Two-electron density-matrix bounds for TeO⁺, (11e, 8o)

The bond length is set to 1.79 Å. H is the Coulomb Hamiltonian of 11 electrons in the 8 natural orbitals of a ²B₁ CASSCF/def2-TZVP (core potential on Te) solution, with 10 inner orbitals (5 a₁, 1 a₂, 2 b₁, 2 b₂) kept full. This finite model is defined by its integrals in double precision, and its lower bounds say nothing about the continuum.

Orbitals (C2v labels; main atomic weights):
1 (a₁): mainly s (σ); O 2s 80%, Te 5s 17%
2 (a₁): σ on Te; Te 5s 74%, O 2s 13%
3 (b₁): π; O 2p 71%, Te 5p 27%
4 (a₁): σ; O 2p 68%, Te 5p 28%
5 (b₂): π; O 2p 65%, Te 5p 33%
6 (b₁): π*; Te 5p 70%, O 2p 28%
7 (b₂): π*; Te 5p 61%, O 2p 34%
8 (a₁): σ*; Te 5p 53%, O 2p 22%, non-valence 13%

The determinant Φ with occupations |22222100⟩ and unpaired spins up lies at −341.4788 hartree. E is H's lowest doublet eigenvalue, in millihartree (mEh) from there, and −E will be called the correlation energy. How closely does each positivity condition bound E, and what does it forbid?

Energy bounds are rounded outwards (lower ones down, upper ones up). The gaps and percentages that follow come from the printed numbers, and are rounded down where marked ≥.

⟨H⟩ is linear in the one- and two-electron density matrices (the moments), so its minimum under conditions that every state obeys is a lower bound, here certified in interval arithmetic. The minimizing moments are called the optimum. With annihilators a, occupations n = a†a and their total N, ⟨B†B⟩ ≥ 0 for any linear combination B of monomials aa (D), a†a† (Q) or a†a (G). For aaa (T1) or a†aa (T2), the three-electron terms cancel in ⟨B†B + BB†⟩ ≥ 0. With S_z = S = 1/2, the sum rules are ⟨X(N↑ − 6)⟩ = ⟨X(N↓ − 5)⟩ = ⟨XS₊⟩ = 0 for X = 1 or a†a. They fix 15 ↑↑, 30 ↑↓ and 10 ↓↓ electron pairs, and 1, 6 and 3 hole pairs. The 876 distinct moments fill blocks of these sizes.
operators | A₁ | A₂ | B₁ | B₂
D, Q, ΔS_z = 0 | 24 | 8 | 16 | 16
D, Q, ΔS_z = ±1 | 8 | 4 | 8 | 8
G, ΔS_z = 0 | 48 | 16 | 32 | 32
G, ΔS_z = ±1 | 24 | 8 | 16 | 16
T1, ΔS_z = ±1/2 | 64 | 48 | 56 | 56
T1, ΔS_z = ±3/2 | 12 | 16 | 14 | 14
T2, ΔS_z = ±1/2 | 224 | 144 | 184 | 184
T2, ΔS_z = ±3/2 | 64 | 48 | 56 | 56

H couples Φ by V = 174 mEh to a function with occupations |22220120⟩ that lies Δ = 492 above it, so those two alone reach about Δ/2 − √(V² + Δ²/4) = −55. Full CI (252 ²B₁ functions) gives a state Ψ with the leading weights |22222100⟩ 0.884, |22220120⟩ 0.040, |22121210⟩ 0.025, |22211111⟩ 0.018, |22112201⟩ 0.0096, |22202102⟩ 0.0078 and occupations 1.998, 1.994, 1.957, 1.947, 1.860, 1.042, 0.145, 0.057. Ψ proves E ≤ −140.295 and is numerically exact, so a lower bound's gap to that is its own slack. Among cheaper upper bounds, CISD (57 functions) gives −125.8, CISDT (152 functions) gives −130.8 and CISDTQ (234 functions) gives −139.26, with excitations counted by orbital occupations.

In the ladder, Pauli caps each spin orbital at one electron. An eigenvalue is the least value of a condition's mean square over B with coefficients of norm 1, and the last column has those below −10⁻⁵ of the next two conditions, at each optimum.
conditions | E ≥ | gap | gap over −E | seconds | eigenvalues
D | −11040 | 10899.705 | 7769% | 0.8 | Q −4.4, G −24
D+Pauli | −7847 | 7706.705 | 5493% | 0.7 | Q −1.0, G −8.2
DQ | −725 | 584.705 | 417% | 0.7 | G −1.2, T1 −0.39
DG | −197.3 | 57.005 | 41% | 1.0 | Q −0.16, T1 −0.13
DQG | −150.39 | 10.095 | 7.2% | 1.3 | T1 −0.0050, T2 −0.010
DQG+T1 | −148.84 | 8.545 | 6.1% | 2.3 | T2 −0.0081
DQG+T2 | −141.353 | 1.058 | 0.75% | 16 | –
DQG+T1+T2 | −141.353 | 1.058 | 0.75% | 15 | –

D alone lets orbital 1 [mainly s (σ)] hold 5.19 electrons, and Pauli closes 29% of the D gap.

The D+Pauli optimum violates Q, for example on orbitals 1 [mainly s (σ)], 2 [σ on Te] and 4 [σ]. Take B₁ = a†₁↑a†₂↑ and B₂ = a†₂↑a†₄↑.
rounded mean of | Ψ | D+Pauli
B₁†B₁ = (1−n₁↑)(1−n₂↑) = 1 − n₁↑ − n₂↑ + n₁↑n₂↑ | 0.000 | 2.513
B₂†B₂ = (1−n₂↑)(1−n₄↑) = 1 − n₂↑ − n₄↑ + n₂↑n₄↑ | 0.000 | 0.118
B₁†B₂ = (1 − n₂↑)a†₄↑a₁↑ | 0.000 | 1.836
In the last column the cross term's size exceeds the Cauchy–Schwarz limit √(2.513×0.118) = 0.545. For B = B₁ − 2B₂, ⟨B†B⟩ = 2.513 + 4×0.118 − 4×1.836 = −4.359, against 0.000 in Ψ. In all, Q closes 92% of the D+Pauli gap. Imposing this 2×2 block alone gives E ≥ −7831, or 0.2% of the gain from Q. All of Q on these 3 orbitals gives E ≥ −7094, or 11% of that gain.

The DQ optimum violates G, for example on orbitals 4 [σ], 5 [π], 7 [π*] and 8 [σ*]. Take B₁ = a†₇↓a₅↓, B₂ = a†₅↑a₇↑ and B₃ = a†₄↓a₈↓.
rounded mean of | Ψ | DQ
B₁†B₁ = n₅↓(1−n₇↓) = n₅↓ − n₅↓n₇↓ | 0.929 | 0.755
B₂†B₂ = (1−n₅↑)n₇↑ = n₇↑ − n₅↑n₇↑ | 0.072 | 0.225
B₃†B₃ = (1−n₄↓)n₈↓ = n₈↓ − n₄↓n₈↓ | 0.024 | 0.225
B₁†B₂ = a†₅↓a₇↓a†₅↑a₇↑ = a†₅↑a†₅↓a₇↓a₇↑ | −0.197 | −0.402
B₁†B₃ = a†₅↓a₇↓a†₄↓a₈↓ = −a†₄↓a†₅↓a₈↓a₇↓ | −0.059 | −0.403
B₂†B₃ = a†₇↑a₅↑a†₄↓a₈↓ = −a†₄↓a†₇↑a₈↓a₅↑ | 0.024 | 0.001
For B = B₁ + B₂ + B₃, the last column gives ⟨B†B⟩ = 0.755 + 0.225 + 0.225 − 2×0.402 − 2×0.403 + 2×0.001 = −0.403, against 0.561 in Ψ. In all, G closes 98% of the DQ gap. Imposing this 3×3 block alone gives E ≥ −720, or 0.9% of the gain from G. All of G on these 4 orbitals gives E ≥ −604, or 21% of that gain.

The DG optimum violates Q, for example on orbitals 5 [π] and 7 [π*]. For B = a†₅↓a†₇↑, B†B = (1−n₅↓)(1−n₇↑) = 1 − n₅↓ − n₇↑ + n₅↓n₇↑ has the mean 0.017 in Ψ, but −0.047 in that optimum. In all, Q closes 82% of the DG gap. Imposing this inequality alone gives E ≥ −196.4, or 1.9% of the gain from Q. All of Q on these 2 orbitals gives E ≥ −193.1, or 9.0% of that gain.

The DQG optimum violates T1, for example on orbitals 2 [σ on Te], 5 [π] and 7 [π*]. Take B₁ = a₅↓a₂↓a₂↑ and B₂ = a₇↓a₇↑a₅↓ (braces are anticommutators).
rounded mean of | Ψ | DQG
{B₁†, B₁} = n₂↑n₂↓n₅↓ + (1−n₂↑)(1−n₂↓)(1−n₅↓) = 1 − n₂↑ − n₂↓ − n₅↓ + n₂↑n₂↓ + n₂↑n₅↓ + n₂↓n₅↓ | 0.9299 | 0.9255
{B₂†, B₂} = n₅↓n₇↑n₇↓ + (1−n₅↓)(1−n₇↑)(1−n₇↓) | 0.0034 | 0.0003
{B₁†, B₂} = [n₅↓ + (1−n₅↓)]a†₂↑a†₂↓a₇↓a₇↑ = a†₂↑a†₂↓a₇↓a₇↑ | −0.0400 | −0.0504
In the last column the cross term's size exceeds the Cauchy–Schwarz limit √(0.9255×0.0003) = 0.0167. For B = B₁ + 12B₂, ⟨B†B + BB†⟩ = 0.9255 + 144×0.0003 − 24×0.0504 = −0.2409, against 0.4595 in Ψ. In all, T1 closes 15% of the DQG gap. Imposing this 2×2 block alone gives E ≥ −150.35, or 2.6% of the gain from T1. All of T1 on these 3 orbitals gives E ≥ −150.35, or 2.6% of that gain.

The DQG optimum violates T2, for example on orbitals 4 [σ], 7 [π*] and 8 [σ*]. For B = a†₇↓a₈↑a₄↑, {B†, B} = n₄↑(1−n₇↓)n₈↑ + (1−n₄↑)n₇↓(1−n₈↑) = n₇↓ − n₄↑n₇↓ + n₄↑n₈↑ − n₇↓n₈↑ has the mean 0.0024 in Ψ, but −0.0020 in that optimum. In all, T2 closes 90% of the DQG gap. Imposing this inequality alone gives E ≥ −150.37, or 0.2% of the gain from T2. All of T2 on these 3 orbitals gives E ≥ −150.27, or 1.3% of that gain.

The DQG+T1 optimum violates T2, for example on orbitals 3 [π], 4 [σ], 7 [π*] and 8 [σ*]. Take B₁ = a†₇↑a₇↓a₄↓, B₂ = a†₃↑a₄↓a₃↓ and B₃ = a†₈↑a₈↓a₄↓.
rounded mean of | Ψ | DQG+T1
{B₁†, B₁} = n₄↓(1−n₇↑)n₇↓ + (1−n₄↓)n₇↑(1−n₇↓) = n₇↑ − n₄↓n₇↑ + n₄↓n₇↓ − n₇↑n₇↓ | 0.0201 | 0.0212
{B₂†, B₂} = (1−n₃↑)n₃↓n₄↓ + n₃↑(1−n₃↓)(1−n₄↓) | 0.0083 | 0.0072
{B₃†, B₃} = n₄↓(1−n₈↑)n₈↓ + (1−n₄↓)n₈↑(1−n₈↓) | 0.0023 | 0.0014
{B₁†, B₂} = −[n₄↓ + (1−n₄↓)]a†₃↑a†₇↓a₇↑a₃↓ = −a†₃↑a†₇↓a₇↑a₃↓ | −0.0037 | −0.0048
{B₁†, B₃} = [n₄↓ + (1−n₄↓)]a†₇↓a†₈↑a₈↓a₇↑ = a†₇↓a†₈↑a₈↓a₇↑ | −0.0042 | −0.0055
{B₂†, B₃} = −[n₄↓ + (1−n₄↓)]a†₃↓a†₈↑a₈↓a₃↑ = −a†₃↓a†₈↑a₈↓a₃↑ | −0.0010 | −0.0020
For B = B₁ + B₂ + 2B₃, the last column gives ⟨B†B + BB†⟩ = 0.0212 + 0.0072 + 4×0.0014 − 2×0.0048 − 4×0.0055 − 4×0.0020 = −0.0056, against 0.0094 in Ψ. In all, T2 closes 88% of the DQG+T1 gap. Imposing this 3×3 block alone gives E ≥ −148.76, or 1.1% of the gain from T2. All of T2 on these 4 orbitals gives E ≥ −148.74, or 1.3% of that gain.

The optima's moments, here and above, are uncertified. In this selection, n with no arrow counts both spins, and S is an orbital's spin.
rounded mean of | Ψ | DQG+T1+T2 | DQG+T1 | DQG | DQ
n₁ | 1.998 | 1.998 | 1.997 | 1.997 | 1.993
n₂ | 1.994 | 1.994 | 1.991 | 1.990 | 1.942
n₃ | 1.957 | 1.956 | 1.948 | 1.947 | 1.727
n₄ | 1.947 | 1.945 | 1.940 | 1.940 | 1.549
n₅ | 1.860 | 1.859 | 1.848 | 1.846 | 1.533
n₆ | 1.042 | 1.043 | 1.048 | 1.048 | 1.210
n₇ | 0.145 | 0.147 | 0.166 | 0.171 | 0.538
n₈ | 0.057 | 0.059 | 0.063 | 0.063 | 0.509
a†₇↑a†₇↓a₅↓a₅↑ | −0.197 | −0.197 | −0.209 | −0.213 | −0.402
a†₈↑a†₈↓a₄↓a₄↑ | −0.096 | −0.099 | −0.105 | −0.110 | −0.395
a†₇↑a†₇↓a₂↓a₂↑ | −0.040 | −0.041 | −0.047 | −0.050 | −0.040
S₅·S₇ | −0.029 | −0.028 | −0.030 | −0.029 | −0.005
S₄·S₈ | −0.021 | −0.020 | −0.023 | −0.022 | 0.000

So −141.353 ≤ E ≤ −140.295. CISD provably holds at least 125.8/150.39 ≥ 83.6% of the correlation energy by DQG, and 125.8/141.353 ≥ 88.9% by DQG+T1+T2.